Testing second-order perturbation theory for a hindered plane rotor

(a) A plane rotor has H = −d²/dθ² + V with V = −2 cos θ + (1/2) cos 2θ, on 2π-periodic functions and in units of its rotational constant. E₀ is its lowest energy among states odd in θ. Let C be the energy through second order in P = V. First order is too high and the second-order term is negative, which suggests E₀ ≥ C. Prove or refute this.
(b) As in (a), with V = −2 cos θ + cos 2θ.

Bounds are rounded outwards (lower ones down, upper ones up), and in the proof C is rounded towards E₀. Gaps and percentages come from the rounded numbers as printed.

(a) Writing ψ = f(θ) sin θ turns H into −∇² + V on f, where ∇²f = f″ + 2f′ cot θ, with weight sin²θ, and V gains the constant 1. With c = cos θ ∈ [−1, 1] and the constant 1 included, V = c² − 2c + 1/2.

Without P = c² − 2c − 1/2 the state is φ = 1, at energy 1. Averaging over the normalized measure, ⟨cⁿ⁺²⟩/⟨cⁿ⟩ = (n + 1)/(n + 4) and odd moments vanish, so ⟨c²⟩ = 1/4 and ⟨c⁴⟩ = 1/8. Then the first order is ⟨c² − 2c − 1/2⟩ = 1/4 − 1/2 = −1/4. The correction gφ solves −∇²g = −c² + 2c + 1/4, and matching powers gives g = 2c/3 − c²/8. The second order is
  ⟨g(P + 1/4)⟩ = ⟨−c⁴/8 + 11c³/12 − 125c²/96 − c/6⟩ = −1/64 − 125/384 = −131/384
so C = 1 − 1/4 − 131/384 = 157/384 < 0.4089.

For real W(θ), integrating ‖f′ + Wf‖² by parts gives H = A†A + U, with A = d/dθ + W and U = V + div W − W², where div W = W′ + 2W cot θ. As A†A ≥ 0, E₀ ≥ inf U, and a number lies under U if the difference can be written with no negative term. With W = (bc + a) sin θ, U = b²c⁴ + 2abc³ + (a² − b² + 4b + 1)c² + (−2ab + 3a − 2)c − a² − b + 1/2, and inf U is largest near a = 0.566 and b = −0.255. For W = (9/16 − c/4) sin θ,
  div W = −c² + 27c/16 + 1/4 and W² = −c⁴/16 + 9c³/32 − 65c²/256 − 9c/32 + 81/256
  U = c⁴/16 − 9c³/32 + 65c²/256 − c/32 + 111/256
  U − 17/40 = (5/176)(c − 11/20)² + c²(1 − c)(7/32 − c/16) + 19c²/2816 ≥ 0
so E₀ ≥ 17/40 = 0.425. That exceeds C, so the claim is true here.

Upper bound. The mean energy of any trial state is at least E₀. Take f = 1 + 7c/12, so that f′ = −(7/12) sin θ. Averaging over the normalized measure, ⟨cⁿ⁺²⟩/⟨cⁿ⟩ = (n + 1)/(n + 4) and odd moments vanish, so ⟨c²⟩ = 1/4 and ⟨c⁴⟩ = 1/8. Then
  norm = ⟨49c²/144 + 7c/6 + 1⟩ = 49/576 + 1 = 625/576
  kinetic = ⟨−49c²/144 + 49/144⟩ = −49/576 + 49/144 = 49/192
  potential = ⟨49c⁴/144 + 35c³/72 − 335c²/288 − 17c/12 + 1/2⟩ = 49/1152 − 335/1152 + 1/2 = 145/576
and E₀ ≤ (49/192 + 145/576)/(625/576) = 292/625 = 0.4672.

So 0.4250 ≤ E₀ ≤ 0.4672, a gap of 2.1% of the height above the bottom of the well (1.97). Numerically (uncertified) E₀ ≈ 0.46656. On the same scale the lower bound misses it by 2.1%, and the upper by 0.032%. C ≈ 0.40885 lies below the numerical E₀ by 2.9% of that scale.

(b) With c = cos θ ∈ [−1, 1] and the constant 1 included, V = 2c² − 2c.

Without P = 2c² − 2c − 1 the state is φ = 1, at energy 1. Averaging over the normalized measure, ⟨cⁿ⁺²⟩/⟨cⁿ⟩ = (n + 1)/(n + 4) and odd moments vanish, so ⟨c²⟩ = 1/4 and ⟨c⁴⟩ = 1/8. Then the first order is ⟨2c² − 2c − 1⟩ = 1/2 − 1 = −1/2. The correction gφ solves −∇²g = −2c² + 2c + 1/2, and matching powers gives g = 2c/3 − c²/4. The second order is
  ⟨g(P + 1/2)⟩ = ⟨−c⁴/2 + 11c³/6 − 29c²/24 − c/3⟩ = −1/16 − 29/96 = −35/96
so C = 1 − 1/2 − 35/96 = 13/96 < 0.1355.

With W = (bc + a) sin θ, U = b²c⁴ + 2abc³ + (a² − b² + 4b + 2)c² + (−2ab + 3a − 2)c − a² − b, and inf U is largest near a = 0.512 and b = −0.450. For W = (1/2 − 7c/16) sin θ,
  div W = −7c²/4 + 3c/2 + 7/16 and W² = −49c⁴/256 + 7c³/16 − 15c²/256 − 7c/16 + 1/4
  U = 49c⁴/256 − 7c³/16 + 79c²/256 − c/16 + 3/16
  U − 1/6 = (49/256)c²(c − 8/7)² + (3/64)(c − 2/3)² + 3c²/256 ≥ 0
so E₀ ≥ 1/6 > 0.1666. That exceeds C, so the claim is true here.

Upper bound. Take f = 1 + c/2, so that f′ = −(1/2) sin θ. Averaging over the normalized measure, ⟨cⁿ⁺²⟩/⟨cⁿ⟩ = (n + 1)/(n + 4) and odd moments vanish, so ⟨c²⟩ = 1/4 and ⟨c⁴⟩ = 1/8. Then
  norm = ⟨c²/4 + c + 1⟩ = 1/16 + 1 = 17/16
  kinetic = ⟨−c²/4 + 1/4⟩ = −1/16 + 1/4 = 3/16
  potential = ⟨c⁴/2 + 3c³/2 − 2c⟩ = 1/16
and E₀ ≤ (3/16 + 1/16)/(17/16) = 4/17 < 0.2353.

A more flexible state does better. Take f = 1 + c/2 − c²/8, so that f′ = (c/4 − 1/2) sin θ. With ⟨c⁶⟩ = 5/64 as well,
  norm = ⟨c⁴/64 − c³/8 + c + 1⟩ = 1/512 + 1 = 513/512
  kinetic = ⟨−c⁴/16 + c³/4 − 3c²/16 − c/4 + 1/4⟩ = −1/128 − 3/64 + 1/4 = 25/128
  potential = ⟨c⁶/32 − 9c⁵/32 + c⁴/4 + 2c³ − 2c⟩ = 5/2048 + 1/32 = 69/2048
and E₀ ≤ (25/128 + 69/2048)/(513/512) = 469/2052 < 0.2286.

So 0.1666 ≤ E₀ ≤ 0.2286, a gap of 3.6% of the height above the bottom of the well (1.73). Numerically (uncertified) E₀ ≈ 0.22691. On the same scale the lower bound misses it by 3.5%, and the upper bounds 0.2353 and 0.2286 by 0.48% and 0.098%. C ≈ 0.13542 lies below the numerical E₀ by 5.3% of that scale.